Be³⁺ in a tube of radius 1, m = 2: finding a lower bound with a short, complete proof

An electron moves at distance r from a charge 4 fixed at the origin, and at distance ρ from the z axis. A hard wall confines it to ρ ≤ 1. E is the lowest level with angular momentum 2 about the z axis. In atomic units
  H = −∇²/2 + V, with V = −4/r.
A large variational calculation gives E ≈ 7.9827 (computed). The task is to prove a lower bound without a basis set.

The configurations are 0 ≤ ρ ≤ r with ρ ≤ 1. The lowest state is unique and has no nodes beyond those that its symmetry forces, so it is χ times a function of r and ρ, where χ = (x + iy)². As ∇²χ = 0, ∇²(χf) = χΔf, where Δf = ∇²f + 2∇χ·∇f/χ. Then
  |∇r|² = 1, |∇ρ|² = 1, ∇r·∇ρ = ρ/r, Δr = 6/r, Δρ = 5/ρ.

The local energy of φ = χ exp(−S) is
  W = Hφ/φ = V + ΔS/2 − |∇S|²/2.
For any state ψ of this form, integration by parts gives ⟨ψ|H − W|ψ⟩ = ∫|∇ψ − ψ∇φ/φ|²/2 ≥ 0, so E ≥ inf W (Barta's inequality). Here S must be finite inside the region. It may have cusps, but no kink across a surface, which would add a delta function to W. To be checked by hand, the proof must be short, so allow at most 20 terms in the numerator of W minus a constant, as one fraction in r and ρ. Limits are for ε → 0⁺. Proved bounds are rounded outwards.

A beam search adds simple terms to S one at a time, within that limit, with constants sized from the variational calculation. At each step it keeps up to three forms of S, judged by their gap to the computed E and the length of the numerator, and in all it tries about 80. The steps below retrace the winning form, and show in hindsight that all but the last fall short of the final bound. Each new term is compared with others that are picked afterwards, from those that do clearly worse, or from the best few of those that are too long for the search.

Start with S = αr + β ln(1 − ρ²), for which
  W = (3α − 4)/r − α²/2 − 6β/(1 − ρ²) + 2αβρ²/(r(1 − ρ²)) − 2(β² + β)ρ²/(1 − ρ²)².
A search over simple configurations finds a few that bound inf W from above.
  At r = 1 − ε, ρ = 1 − ε (at the wall, perpendicular to the axis), ε²W tends to C₁ = −β²/2 − β/2, which must not be negative.
  At r = ε, ρ = 0 (at the origin, along the axis), εW tends to C₂ = 3α − 4, which must not be negative.
  At r = 1/ε, ρ = 0 (far away, along the axis), W tends to W₁ = −α²/2 − 6β.
So inf W ≤ W₁ + 6C₁ + C₂/2 = −α²/2 − 3β² + 3α/2 − 9β − 2 = 47/8 − (2α − 3)²/8 − 3(2β + 3)²/4. Whatever the coefficients, that is at most 5.9.

Some candidates for a term γf, with all the coefficients optimized (computed):
  f | terms in the numerator | best γ | inf W
  r³ | 15 | no gain (meaning under about 1% of what is left to gain)
  rρ²/(2 + r) | 26 | 1.5 | 7.50
  ρ² | 8 | 0.39 | 7.00
  ln(0.3 + r) | 12 | 0.033 | 5.11
  ρ³/r² | 21 | 0.79 | 5.11
The winning form has f = ρ², for which Δf = 12, so that S = αr + β ln(1 − ρ²) + γρ² and
  W = (3α − 4)/r + 6γ − α²/2 − 6β/(1 − ρ²) − 2βρ²/(1 − ρ²)² − (2γρ − 2βρ/(1 − ρ²))²/2 − αρ(2γρ − 2βρ/(1 − ρ²))/r.
A search over simple configurations finds a few that bound inf W from above.
  At r = 1.1 − ε, ρ = 1 − ε (at the wall, at 65° to the axis), ε²W tends to C₁ = −β²/2 − β/2, which must not be negative.
  At r = 0.7, ρ = 0.7 (perpendicular to the axis), W is W₁ = −α²/2 + 140αβ/51 − 7αγ/5 − 9800β²/2601 + 196βγ/51 − 49γ²/50 + 30α/7 − 40400β/2601 + 6γ − 40/7.
  At r = 1/ε, ρ = 0 (far away, along the axis), W tends to W₂ = −α²/2 − 6β + 6γ.
  At r = 0.4, ρ = 0.2 (at 30° to the axis), W is W₃ = −α²/2 + 5αβ/24 − αγ/5 − 25β²/288 + βγ/6 − 2γ²/25 + 15α/2 − 1825β/288 + 6γ − 10.
So inf W ≤ 23W₁/25 + W₂/50 + 3W₃/50 + 25C₁/4 = −α²/2 + 2071αβ/816 − 13αγ/10 − 1098091β²/166464 + 18083βγ/5100 − 1133γ²/1250 + 123α/28 − 74555467β/4161600 + 6γ − 41/7, which is concave. Whatever the coefficients, that is at most 7.19.

Some candidates for a term δf, with all the coefficients optimized (computed):
  f | terms in the numerator | best δ | inf W
  ln(1 + ρ) | 13 | no gain
  ρ⁴ | 11 | 0.20 | 7.33
  r²ρ²/(1 + r²) | 43 | 0.73 | 7.57
  ρ²/(1 + ρ²) | 16 | −0.47 | 7.27
  r² | 14 | no gain
  rρ²/(2 + r) | 27 | 1.7 | 7.55
The winning form has f = ρ⁴, for which Δf = 32ρ², so that S = αr + β ln(1 − ρ²) + γρ² + δρ⁴.
The optimum has α ≈ 1.45, β ≈ −0.996, γ ≈ 0.400 and δ ≈ 0.197. To leave room to round the coefficients, aim for E ≥ 7.3. No short proof of that is found, so settle for E ≥ 7.2. The best bound proved along the way is E ≥ 7.3, with S = 36r/25 − 99 ln(1 − ρ²)/100 + 41ρ²/100 + ρ⁴/5, but its proof is not short enough to check by hand.

Round the coefficients to fractions one at a time, optimizing the rest again. Repeat with larger denominators, and keep the shortest proof found. With S = 7r/5 − ln(1 − ρ²) + 2ρ²/5 + ρ⁴/5,
  ∂S/∂r = 7/5
  ∂S/∂ρ = 4ρ/5 + 4ρ³/5 + 2ρ/(1 − ρ²) = 2ρ(7 − 2ρ⁴)/(5(1 − ρ²))
  ΔS = 42/(5r) + 24/5 + 32ρ²/5 + 12/(1 − ρ²) + 4ρ²/(1 − ρ²)²
Multiply W − 7.2 by D = 50r(1 − ρ²)², which is positive, one part at a time:
  D(V − 7.2) = −200 − 360r + 400ρ² + 720rρ² − 200ρ⁴ − 360rρ⁴
  DΔS/2 = 210 + 420r − 420ρ² − 280rρ² + 210ρ⁴ − 200rρ⁴ + 160rρ⁶
  D|∇S|²/2 = 49r(1 − ρ²)² + 28ρ²(1 − ρ²)(7 − 2ρ⁴) + 4rρ²(7 − 2ρ⁴)²
    = 49r + 196ρ² + 98rρ² − 196ρ⁴ + 49rρ⁴ − 56ρ⁶ − 112rρ⁶ + 56ρ⁸ + 16rρ¹⁰
  N = D(W − 7.2) = 10 + 11r − 216ρ² + 342rρ² + 206ρ⁴ − 609rρ⁴ + 56ρ⁶ + 272rρ⁶ − 56ρ⁸ − 16rρ¹⁰
Put r = 1 − v + w and ρ = 1 − v, with 0 ≤ v ≤ 1 and w ≥ 0. Then
  N = vN₁
  N₁ = 60v + 280w + 60v² + 48vw − 1679v³ − 1084v²w + 5089v⁴ + 111v³w − 7000v⁵ + 2400v⁴w + 5456v⁶ − 3088v⁵w − 2696v⁷ + 1920v⁶w + 880v⁸ − 720v⁷w − 176v⁹ + 160v⁸w + 16v¹⁰ − 16v⁹w
    = vN₂ + wN₃
  N₂ = 60 + 60v − 1679v² + 5089v³ − 7000v⁴ + 5456v⁵ − 2696v⁶ + 880v⁷ − 176v⁸ + 16v⁹
    = 40(1 − 2v)²(1 − v²) + 2(1 − 3v + 2v²)²(3 + 35v) + v(1 − v)⁶(301 + 200v³)/2 + (1 − v)⁷(784 + 7476v + 4739v² + 5688v³)/56 + v²(1 − v²)³(15 + 83v)/8 + 3v³/7 + 8v⁴ + 11v¹⁰/7
  N₃ = 280 + 48v − 1084v² + 111v³ + 2400v⁴ − 3088v⁵ + 1920v⁶ − 720v⁷ + 160v⁸ − 16v⁹
    = (1 − v)²(1088 + 628v + 170v⁶ + 11v⁷)/4 + 33v⁵(1 − v³)/4 + 244v²(1 − v)⁵ + 435v(1 − v)³ + 75v²(1 − v)⁷/4 + 8 + v²/4 + v³/4 + 5v⁴/4 + 5v⁶/4
In the final forms, every term is a product of squares and of factors that are nonnegative in the allowed ranges, so W ≥ 7.2 everywhere, and E ≥ 7.2.